Closing an energy window from both sides: 10 electrons in 8 orbitals of the cation C[NH+]=C=O with its C1–N bond stretched to 1.90 Å

The cation C₂H₄NO⁺ (SMILES C[NH+]=C=O, with its heavy atoms numbered from the left), with its C1–N bond stretched from 1.47 to 1.90 Å. Bond lengths in Å: N–C3 1.25; C3–O 1.12; N–H8 1.02. We keep 10 electrons in 8 localized RHF/cc-pVDZ orbitals, and freeze the other 20. Filled in the mean field: 1 = sp(O), 2 = σ(N–H8), 3 = σ(C1–N), 4 = π(C3–O), 5 = π(N–C3). Empty: 6 = σ*(C1–N), 7 = π*(N–C3–O), 8 = σ*(N–H8).

H = Σ h_pq E_pq + ½ Σ (pq|rs)(E_pq E_rs − δ_qr E_ps), where E_pq = a_p†a_q + b_p†b_q, and a and b annihilate up and down electrons. Our bounds are for this finite model, defined by these rounded integrals, with h_pq = h_qp, (pq|rs) = (qp|rs) = (rs|pq) and all others zero. Repulsion integrals under 12 were replaced by their mean field. All energies are in millihartree.
h11 = −4414, h22 = −4564, h33 = −4315, h44 = −4212, h55 = −4326, h66 = −2905, h77 = −3791, h88 = −3349, h12 = −5, h13 = −6, h23 = −205, h26 = −101, h28 = −566, h36 = 669, h38 = −66, h45 = 8, h47 = −109, h57 = −215, h68 = 33
(11|11) = 903, (11|22) = 183, (11|33) = 181, (11|44) = 660, (11|55) = 222, (11|66) = 152, (11|77) = 421, (11|88) = 169, (22|22) = 746, (22|33) = 480, (22|44) = 221, (22|55) = 522, (22|66) = 336, (22|77) = 361, (22|88) = 658, (33|33) = 658, (33|44) = 218, (33|55) = 510, (33|66) = 494, (33|77) = 355, (33|88) = 436, (44|44) = 686, (44|55) = 276, (44|66) = 176, (44|77) = 483, (44|88) = 201, (55|55) = 589, (55|66) = 352, (55|77) = 440, (55|88) = 461, (66|66) = 587, (66|77) = 257, (66|88) = 308, (77|77) = 535, (77|88) = 319, (88|88) = 662
(14|14) = 76, (17|17) = 34, (23|23) = 32, (25|25) = 36, (26|26) = 14, (27|27) = 13, (28|28) = 157, (35|35) = 46, (36|36) = 119, (37|37) = 17, (38|38) = 22, (47|47) = 113, (57|57) = 99, (58|58) = 18
(11|28) = 17, (11|36) = −22, (11|45) = −25, (11|47) = 179, (11|57) = −70, (22|23) = 55, (22|26) = 24, (22|28) = 57, (22|36) = −115, (22|38) = 31, (22|45) = −12, (22|47) = −53, (22|57) = 113, (33|23) = 19, (33|28) = 116, (33|36) = −108, (33|38) = 15, (33|45) = −12, (33|47) = −51, (33|57) = 112, (44|23) = −12, (44|26) = 12, (44|28) = 25, (44|36) = −30, (44|47) = 120, (44|57) = −84, (55|23) = 15, (55|26) = 20, (55|28) = 119, (55|36) = −123, (55|47) = −68, (55|57) = 92, (66|26) = −26, (66|28) = 66, (66|36) = 46, (66|47) = −31, (66|57) = 66, (77|26) = 17, (77|28) = 70, (77|36) = −74, (77|45) = 20, (77|47) = −30, (77|57) = −46, (88|23) = 46, (88|26) = 19, (88|36) = −102, (88|38) = 25, (88|47) = −43, (88|57) = 100
(14|17) = 47, (23|36) = −14, (23|38) = 23, (23|57) = 21, (23|68) = −12, (25|27) = 19, (25|35) = 18, (25|37) = 13, (25|58) = 21, (25|78) = 14, (26|36) = −17, (27|35) = 13, (27|58) = 12, (28|36) = −48, (28|47) = −14, (28|57) = 41, (35|37) = 25, (35|56) = −19, (35|58) = 12, (35|67) = −13, (36|47) = 14, (36|57) = −40, (38|57) = 14, (45|47) = −26, (45|57) = −22

We want a narrow window on the energy E of the lowest singlet. Is the lower bound or the trial state more at fault? The variational 2-RDM (two-electron reduced density matrix) lower bound, or bootstrap, is a semidefinite program. Its unknowns are the one- and two-body moments (expectation values), and it minimizes ⟨H⟩ under conditions that the true state meets. The moments that it finds, the minimizer, need not be those of any state. They can be taken real, and averaged over spin rotations and the changes of orbitals' signs that leave H unchanged. We start with the sum rules ⟨N⟩ = 10, ⟨E_pq N⟩ = 10⟨E_pq⟩ and ⟨S²⟩ = 0, and with ⟨O†O⟩ ≥ 0 for every O that removes two electrons (the P condition), adds two (Q) or moves one (G). At each step we try further conditions, going on to larger ones, up to a limit, if none gains much. We shortlist them by their results, and from that list keep the cheapest that gains at least two thirds as much as the best. We then try some larger trial states, and take the smallest that would gain more than that condition did. As if full CI were out of reach, we allow at most 999 coefficients.

For orbital 1, say, α1 = a1†a1, β1 = b1†b1, α1′ = 1 − α1, n1 = E11, m1 = 2 − n1, S1 is its spin, and s1 and d1 project on single and double occupation. A configuration lists the number of electrons in each orbital. The upper bound comes from a cheap configuration-interaction (CI) trial state, here CI in the configurations 22222000, 20222002, 22022200, 22202020, 22220020, 21122101 and 22121110, at −26615.238. Its main configurations, with their weights rounded down, are 22222000 97.0%, 22202020 0.65%, 20222002 0.63%, 22022200 0.59%, 22220020 0.58%, 22121110 0.23%. We start from the minimizer's likeliest configuration, and add others, now and later, in order of their gains in perturbation theory. Numbers are computed in floating point unless they are called proved. Proved bounds are rounded outwards. Unproved energies and gains can be off by 1 in their last digit, as we round them so that they add up. Working uses the printed numbers, an expectation value given without working uses the unrounded moments, and a 0 may be a small number rounded.

Step 1. P, Q and G give −26629.270, which leaves a gap of 14.032. We show a few of the moments, rounded, in units of 10⁻⁴. We mostly pick ones that differ a lot from the trial state's, or that a test below depends on.
moment | meaning | trial state | minimizer
m2n8 | holes in σ(N–H8) times electrons in σ*(N–H8) | 274 | 352
m3m4 | holes in σ(C1–N) times holes in π(C3–O) | 0 | 267
m4n6 | holes in π(C3–O) times electrons in σ*(C1–N) | 0 | 315
m5n8 | holes in π(N–C3) times electrons in σ*(N–H8) | 0 | 93
n6n7 | electrons in σ*(C1–N) times electrons in π*(N–C3–O) | 24 | 329
E63² | a pair from σ(C1–N) to σ*(C1–N) | −1519 | −1878
E82E75 | electrons from σ(N–H8) to σ*(N–H8) and from π(N–C3) to π*(N–C3–O) | 0 | −614
Against the trial state, the minimizer changes the terms of H that move no electrons by +21.34. Among the others, it saves most on moving two electrons from σ(N–H8) and π(N–C3) to π*(N–C3–O) and σ*(N–H8) (−5.69), then a pair from σ(C1–N) to σ*(C1–N) (−4.27), then a pair from π(C3–O) to π*(N–C3–O) (−2.90).
With K = n6 + n7 + n8 electrons excited, ⟨K(K − 1)⟩/⟨K⟩ would be 1 for double excitations alone. It is 1.00 in the trial state and 2.17 in the minimizer, whose excitations come in larger bunches.

Erdahl's T1 condition is ⟨O†O + OO†⟩ ≥ 0 for any sum O of products of three annihilators. The three-body terms cancel. T2 is like T1, but for products of a creator followed by two annihilators. The negative eigenvalues of the whole T1 matrix, over spin orbitals, add up to −1267 in those units, with most weight on products of the orbitals 466 (10%), 467 (8%), 238 (8%) and 258 (7%). Those of T2 add up to −8593, led by 3†46 (5%), 4†37 (3%), 7†46 (3%) and 5†46 (3%).

To find the numbered tests, we scan thousands of simple inequalities at the minimizer, and pick a few that it breaks, favouring short ones with a large estimated gain.

(1) This tests the amplitude for moving a pair from σ(C1–N) to σ*(C1–N) with the T1 operators u = a4a6b6, v = a5a6b6 and w = a3b3a4, writing (u,v) for ⟨u†v + vu†⟩.
(u,u) = ⟨α4α6β6 + α4′α6′β6′⟩ = ⟨α4′ − α4′α6 − α4′β6 + α6β6⟩ = 104 − 80 − 78 + 110 = 56
(v,v) = ⟨α5α6β6 + α5′α6′β6′⟩ = ⟨α5′ − α5′α6 − α5′β6 + α6β6⟩ = 115 − 25 − 22 + 110 = 178
(w,w) = ⟨α3β3α4 + α3′β3′α4′⟩ = ⟨1 − α3′ − β3′ − α4′ + α3′β3′ + α3′α4′ + β3′α4′⟩ = 10000 − 138 − 138 − 104 + 104 + 64 + 70 = 9858
(u,v) = ⟨−a5†a4 + a5†a4α6 + a5†a4β6⟩ = −22 + (−14) + (−12) = −48
(u,w) = ⟨a6†b6†b3a3⟩ = −939
(v,w) = 0
For O = 10u + 2v + w, (O,O) = 100(56) + 4(178) + 9858 + 40(−48) + 20(−939) + 4(0) = −4530, which is impossible. The trial state gives 7638.

(2) X = α2′ + α5′ − α8 takes integer values, so X(X − 1) ≥ 0.
⟨½X(X − 1)⟩ = ⟨α8 + α2′α5′ − α2′α8 − α5′α8⟩ = 102 + 7 − 95 − 21 = −7, which is impossible. The trial state gives 0.

Braces limit O to some orbitals. Three sets in braces give the orbitals for each of O's three factors. Doublet or quartet limits O to that spin. We can ask that a few orbitals have a positive reduced density matrix, with only the electron numbers and spins that the other orbitals can complete. Its higher moments are new unknowns, shared with any other condition on those orbitals.
A condition's cost is its number of Lagrange multipliers: one for an equation or inequality, and r(r + 1)/2 for each spin block with r rows, which makes 6304 for P, Q and G. Its least eigenvalue is that of its matrix at the current minimizer, in the moments' units, with a row for each distinct product of operators. Its gain is the rise in the bound when we add it and solve again. A density matrix has a row for each allowed state. Higher moments are chosen to make the least eigenvalue as large as possible, even where kept conditions share them.
To search for good orbitals for a type of condition, we estimate the gains of many choices, solve with up to three of the most promising, and list the best. Other candidates may just take the orbitals of a numbered test. In all we solve with 10 conditions, and list 7.
condition | cost | least eigenvalue | gain
(1) with any coefficients | 6 | −43 | 0.113
T1 on {3,6}{3,6}{4,5} | 39 | −52 | 0.178
(2) for every choice of orbitals | 56 | – | 0.142
density matrix of {2,5,8} | 105 | −0.50 | 0.059
T1 on {2,3,6,8} | 220 | −22 | 0.796
doublet T1 on {2,3,6}{2,3,6}{2,3,4,5,7} | 630 | −72 | 0.478
density matrix of {4,5,6,7} | 902 | −2.4 | 1.441
We keep the density matrix of {4,5,6,7}, and the gap falls to 12.591.

We can also lower the upper bound. The trial state has 9 coefficients, one for each spin-adapted configuration, and we try some with more.
trial state | coefficients | fall in energy
the same CI with 21221011, 21122200, 22122100 and 22121011 added | 15 | 4.088
CI with a fixed number of electrons in each group of orbitals (2 in {1}, 2 in {2,8}, 2 in {3,6}, 2 in {4}, 2 in {5,7}) | 37 | −4.514
CI with no singly occupied orbital (DOCI) | 56 | −5.311
CI with at most two singly occupied orbitals | 476 | −2.229
We move to the same CI with 21221011, 21122200, 22122100 and 22121011 added, at −26619.326, and the gap falls to 8.503.

Step 2.
moment | meaning | trial state | minimizer
d8 | σ*(N–H8) doubly occupied | 62 | 82
n7 | electrons in π*(N–C3–O) | 280 | 397
n7n8 | electrons in π*(N–C3–O) times electrons in σ*(N–H8) | 15 | 174
S7·S8 | spin correlation of π*(N–C3–O) and σ*(N–H8) | −7 | −16
E82² | a pair from σ(N–H8) to σ*(N–H8) | −1548 | −1712
⟨K(K − 1)⟩/⟨K⟩ is 1.64, against 0.98 in the trial state.

The negative eigenvalues of T1 add up to −683, led by 367 (13%), 258 (12%), 238 (10%) and 248 (6%). Those of T2 add up to −4388, led by 7†28 (3%), 6†28 (3%), 8†36 (2%) and 8†28 (2%).

(3) W = 2 S2·S8 + S7·S8 vanishes unless σ*(N–H8) has an unpaired electron. If only orbital 2 has one too, W ≥ −3/2, and if only 7 has, W ≥ −¾. If both have, W is ¾ in the quartet and −¾ ± ½√3 in the doublets. So, rounding down, W ≥ −(13/8) s8.
⟨(13/8) s8 + 2 S2·S8 + S7·S8⟩ = (13/8)(31) + 2(−23) + (−16) ≈ −11.6, which is impossible. The trial state gives 9.2. Mixing in 11.6/20.8 ≈ 56% of the trial state would repair it, so alone it can close at most that much of the gap.

(4) This tests the amplitude for moving two electrons from σ(N–H8) and π*(N–C3–O) to π(N–C3) and σ*(N–H8) with the T2 operators u = b8†a2a8 and v = b7†a5a8.
(u,u) = ⟨α2α8β8′ + α2′α8′β8⟩ = ⟨α8 − α2′α8 + α2′β8 − α8β8⟩ = 98 − 95 + 79 − 82 = 0
(v,v) = ⟨α5β7′α8 + α5′β7α8′⟩ = ⟨α8 + α5′β7 − α5′α8 − β7α8⟩ = 98 + 78 − 18 − 49 = 109
(u,v) = ⟨−a5†b8†b7a2⟩ = 28
For O = 5u − v, (O,O) = 25(0) + 109 − 10(28) = −171, which is impossible. The trial state gives 50.

Three-positivity is ⟨O†O⟩ ≥ 0 for every O with terms of degree one and three, with the three-body moments as new unknowns.
We solve with 13 conditions, and list 9.
condition | cost | least eigenvalue | gain
(3) alone | 1 | – | 0.056
(4) with any coefficients | 3 | −6.8 | 0.166
T1 on {2,3,6,8} | 220 | −19 | 0.840
(3) for every choice of orbitals | 336 | – | 0.056
doublet T1 on {6,8}{2,3,8}{2,5,6,8} | 378 | −17 | 0.638
quartet T1 on {2,3,4,5,6,7,8} | 630 | −14 | 0.390
T1 on {2,3,5,6,8} | 875 | −20 | 1.153
density matrix of {2,5,7,8} | 902 | −0.62 | 0.737
three-positivity on {2,3,6} | 1094 | −6.7 | 0.358
We keep T1 on {2,3,6,8}, and the gap falls to 7.663.

trial state | coefficients | fall in energy
the same CI with 22112110 and 22221010 added | 18 | 0.894
the same CI with 22112110, 22221010, 22212010 and 02222020 added | 20 | 1.598
the same CI with 22112110, 22221010, 22212010, 02222020, 21212011, 20022202, 22022002 and 22020220 added | 25 | 2.472
multireference CISD (up to two electrons moved from 22222000, 22022200 or 22202020) | 317 | 4.366
We move to the same CI with 22112110 and 22221010 added, at −26620.220, and the gap falls to 6.769.

Step 3.
moment | meaning | trial state | minimizer
m4n8 | holes in π(C3–O) times electrons in σ*(N–H8) | 0 | 113
m5n8 | holes in π(N–C3) times electrons in σ*(N–H8) | 16 | 95
n7n8 | electrons in π*(N–C3–O) times electrons in σ*(N–H8) | 16 | 201
S2·S7 | spin correlation of σ(N–H8) and π*(N–C3–O) | 3 | 19
E74² | a pair from π(C3–O) to π*(N–C3–O) | −1563 | −1777
Against the trial state, the minimizer changes the terms of H that move no electrons by +13.32. Among the others, it saves most on moving a pair from π(C3–O) to π*(N–C3–O) (−2.42), then a pair from σ(N–H8) to σ*(N–H8) (−2.35), then a pair from σ(C1–N) to σ*(C1–N) (−1.73).
⟨K(K − 1)⟩/⟨K⟩ is 1.51, against 0.98 in the trial state.

The negative eigenvalues of T1 add up to −505, led by 367 (22%), 258 (16%), 248 (6%) and 567 (5%). Those of T2 add up to −3190, led by 7†28 (5%), 5†36 (3%), 8†28 (2%) and 7†48 (2%).

(5) The spin of π*(N–C3–O) can couple to σ(N–H8) only while that holds one electron, and S2·S7 is −¾ in a singlet and ¼ in a triplet. So S2·S7 ≤ ¼ s2.
⟨¼ s2 − S2·S7⟩ = ¼(46) − 19 = −7.5, which is impossible. The trial state gives 6.1.

(6) X = α2′ + β5′ − α8 takes integer values, so X(X − 1) ≥ 0.
⟨½X(X − 1)⟩ = ⟨α8 + α2′β5′ − α2′α8 − β5′α8⟩ = 99 + 13 − 93 − 26 = −7, which is impossible. The trial state gives 3.5. So alone it can close at most 7/10.5 ≈ 67% of the gap.

We solve with 9 conditions, and list 7.
condition | cost | least eigenvalue | gain
(6) alone | 1 | – | 0.057
density matrix of {2,7} | 15 | −3.6 | 0.022
density matrix of {2,5,8} | 105 | −0.64 | 0.103
T1 on {2,3,5,6,8} | 875 | −11 | 0.313
density matrix of {2,5,7,8} | 902 | −0.82 | 0.651
quartet T1 | 1596 | −18 | 0.204
doublet T1 on {2,3,8}{2,5,6,7}{3,5,6,7,8} | 1830 | −18 | 0.499
We keep the density matrix of {2,5,7,8}, and the gap falls to 6.118.

trial state | coefficients | fall in energy
the same CI with 02222020, 22212010, 21212011 and 20022202 added | 23 | 1.240
multireference CISD (up to two electrons moved from 22222000 or 22022200) | 228 | 2.940
multireference CISD (up to two electrons moved from 22222000, 22022200 or 22202020) | 317 | 3.472
CISDT (up to three electrons moved from 22222000) | 466 | 2.840
We move to the same CI with 02222020, 22212010, 21212011 and 20022202 added, at −26621.460, and the gap falls to 4.878.

Step 4.
moment | meaning | trial state | minimizer
n7 | electrons in π*(N–C3–O) | 315 | 387
m2n7 | holes in σ(N–H8) times electrons in π*(N–C3–O) | 15 | 53
m2n8 | holes in σ(N–H8) times electrons in σ*(N–H8) | 284 | 321
n6n7 | electrons in σ*(C1–N) times electrons in π*(N–C3–O) | 28 | 103
E74² | a pair from π(C3–O) to π*(N–C3–O) | −1616 | −1765
⟨K(K − 1)⟩/⟨K⟩ is 1.26, against 0.98 in the trial state.

The negative eigenvalues of T1 add up to −282, led by 278 (12%), 356 (11%), 578 (7%) and 258 (6%). Those of T2 add up to −1657, led by 7†36 (4%), 5†36 (3%), 3†37 (3%) and 3†57 (3%).

(7) This tests the amplitude for moving an electron from σ(N–H8) to σ(C1–N) with the T1 operators u = a2a7a8 and v = a3a7a8.
(u,u) = ⟨α2α7α8 + α2′α7′α8′⟩ = ⟨α2′ − α2′α7 − α2′α8 + α7α8⟩ = 95 − 12 − 89 + 9 = 3
(v,v) = ⟨α3α7α8 + α3′α7′α8′⟩ = ⟨α3′ − α3′α7 − α3′α8 + α7α8⟩ = 127 − 19 − 14 + 9 = 103
(u,v) = ⟨−a3†a2 + a3†a2α7 + a3†a2α8⟩ = −27 + (−2) + 4 = −25
For O = 4u + v, (O,O) = 16(3) + 103 + 8(−25) = −49, which is impossible. The trial state gives 29.4.

T2′ extends T2 by letting each of its two squares add its own single annihilators, on any of the same orbitals, to O.
We solve with 15 conditions, and list 9. From a long list like this one we also drop some at random, but never the best of all.
condition | cost | least eigenvalue | gain
T1 on {7}{8}{2,3} | 13 | −2.7 | 0.017
density matrix of {3,5,6} | 105 | −0.40 | 0.071
density matrix of {2,3,7,8} | 902 | −0.07 | 0.199
three-positivity on {3,5,6} | 1094 | −2.0 | 0.049
quartet T1 | 1596 | −6.9 | 0.136
doublet T1 on {2,3,8}{2,5,6,7}{3,5,6,7,8} | 1830 | −7.2 | 0.265
T1 on {2,3,5,6,7,8} | 2695 | −8.1 | 0.395
T2′ on {2,3,6,8} | 2928 | −4.0 | 0.134
T2′ on {2,3,4,5,6,7}†{3,5,7}{3,6,7} | 5322 | −16 | 0.182
We keep doublet T1 on {2,3,8}{2,5,6,7}{3,5,6,7,8}, and the gap falls to 4.613.

trial state | coefficients | fall in energy
the same CI with 22102120, 22022002, 22020220 and 20220022 added | 27 | 0.680
the same CI with 22102120, 22022002, 22020220, 20220022, 20202022, 22002220, 22220002 and 20222200 added | 31 | 1.314
multireference CISD (up to two electrons moved from 22222000, 22022200 or 22202020) | 317 | 2.232
CISDT (up to three electrons moved from 22222000) | 466 | 1.600
We move to the same CI with 22102120, 22022002, 22020220 and 20220022 added, at −26622.140, and the gap falls to 3.933.

We stop here, at our limit of four steps.

These four additions cost 3854. Leaving out each addition in turn would lose 1.311, 0.055, 0.417 and 0.265. For comparison, with the last trial state, P, Q and G would leave 4.011 with all of T1 at a cost of 15792, or 2.310 with all of T2′ at a cost of 164856.

For the conditions that we kept, the Lagrange multipliers write H as a constant plus terms with nonnegative expectation values (a sum-of-squares certificate, too long to print). Rounding them and the trial state, checking in exact arithmetic and rounding the result outwards proves −26626.074 ≤ E ≤ −26622.139.
Evaluating the certificate in the trial state shows where the remaining gap is, rounded so as to add up: 0.150 in P, 0.666 in Q, 1.933 in G, 0.409 in the density matrix of {4,5,6,7}, 0.108 in T1 on {2,3,6,8}, 0.204 in the density matrix of {2,5,7,8} and 0.463 in doublet T1 on {2,3,8}{2,5,6,7}{3,5,6,7,8}. Full CI, which is affordable here, gives −26624.357, so 2.217 of the gap is the trial state's own error.